Lowest energy at 5/2 flux quanta per cell in an oblique lattice with plane group p2

A spinless charge in the infinite plane has H = (−i∇ − A)² + V, with

V = 0.2 C₁ − 0.2 C₂
C₁ = cos x
C₂ = cos(x + y)

The coordinates are the phases bᵢ·r of the cell's reciprocal basis, so ∇² = ∂x² + 0.5∂x∂y + 1.5∂y², with energies in units of ħ²b₁²/2m. Reciprocal vectors G = (h, j) have integer entries, and |G|² = h² + 0.5hj + 1.5j². Lengths are in units of 1/b₁. The field B = curl A is uniform, and B times the cell's area is 2π × 5/2. Bound the bottom E₀ of the spectrum.

Bounds are rounded outwards (lower ones down, upper ones up) unless marked ≈, and the factors exp(−X/2) and √(1 − exp(−X)) below are rounded up. Percentages come from the printed numbers.

The cell's area is 4π²/√1.4375, so B ≈ 0.47705018, and without V the Landau levels are (2n + 1)B. Term by term, V ≥ v = −(0.2×1 + 0.2×1) = −0.4. Hence E₀ ≥ B + v ≥ 0.077. By the diamagnetic inequality, E₀ is also at least its value with no field, which plane waves put above −0.027. To mix the two, let K = (−i∇ − A)² ≥ B and write H = 0.8K + (0.2K + V). The bracket is at least the bottom of −0.2∇² + V, which plane waves put above −0.113. So E₀ ≥ 0.8B − 0.113 ≥ 0.268, better than either.

Let P project on the lowest Landau level. It turns a wave exp(iG·r) into exp(−X/2) times a unitary, with X = |G|²/2B. These are the waves of V and V²:

wave | G² | sum of coefficients' sizes ≤ | X | exp(−X/2) ≤
C₁ | 1 | 1 | 1.048 | 0.593
C₂ | 3 | 1 | 3.144 | 0.208
C₃ = cos y | 1.5 | 1 | 1.572 | 0.456
C₄ = cos 2x | 4 | 1 | 4.192 | 0.123
C₅ = cos(2x + y) | 6.5 | 1 | 6.81 | 0.034
C₆ = cos(2x + 2y) | 12 | 1 | 12.6 | 0.002

So ‖PVP‖ ≤ 0.2×0.593 + 0.2×0.208 = 0.1602. Each wave leaks out of the level with amplitude √(1 − exp(−X)), so the squared coupling to higher levels is at most (0.2×0.806 + 0.2×0.979)² ≤ 0.1275. It's also at most ‖PV²P‖, and
V² = 0.04 − 0.04 C₃ + 0.02 C₄ − 0.04 C₅ + 0.02 C₆
makes that at most 0.04 + 0.04×0.456 + 0.02×0.123 + 0.04×0.034 + 0.02×0.002 ≤ 0.0621. The two blocks of H are at least B − 0.1602 ≥ 0.3168 and 3B + v ≥ 1.0311. The 2×2 matrix with that diagonal and squared coupling 0.0621 gives E₀ ≥ 0.238, which is no improvement. From above, the level's Gaussian state damps each wave by exp(−X). Centred at (1, 1)π, where C₁ ≈ −1.00 and C₂ ≈ 1.00, it gives E₀ ≤ 0.399.

The unitaries for (1, 0) and (0, 1) commute up to exp(±2πi × 2/5), so they reduce to 5×5 clock and shift matrices, times phases exp(iθ₁) and exp(iθ₂). Now let P keep N levels. At each θ, Ritz's method gives an upper bound. Any E < (2N + 1)B + v is a lower one if no eigenvalue falls below it on subtracting [PV²P − (PVP)²]/[(2N + 1)B + v − E] (Schur). The best state's energy is stationary in θ, so a grid of half-spacing δ misses it by at most ½Σ|V(G)|(|h| + |j|)²δ² ≈ 0.500δ², an allowance that the lower bounds include.

N | (2N + 1)B + v | E₀ ≥ | E₀ ≤ | width/(B − E₀) | allowance for θ | time
1 | 1.03 | 0.312 | 0.355 | 32% | 0.00061 | 0.1 s
2 | 1.99 | 0.335 | 0.352 | 13% | 6.8×10⁻⁵ | 0.4 s
4 | 3.89 | 0.3409 | 0.3437 | 2.1% | 6.8×10⁻⁵ | 0.5 s
8 | 7.71 | 0.341563 | 0.341633 | 0.052% | 7.5×10⁻⁶ | 2.8 s
20 | 19.16 | 0.3415704 | 0.3415780 | 0.0056% | 7.5×10⁻⁶ | 15 s

So 0.3415704 ≤ E₀ ≤ 0.3415780, and the lattice lowers the energy by between 0.1354721 and 0.1354798. The lowest level's upper bound alone finds 90% of the proved 0.1354721. At other fields:

flux quanta | B | E₀ | B − E₀
0 | 0 | [−0.027, −0.026] | [0.026, 0.027]
2 | 0.3816 | [0.259, 0.261] | [0.120, 0.123]
5/2 | 0.47705018 | [0.3415704, 0.3415780] | [0.1354721, 0.1354798]
6 | 1.1449 | [0.930, 0.931] | [0.213, 0.215]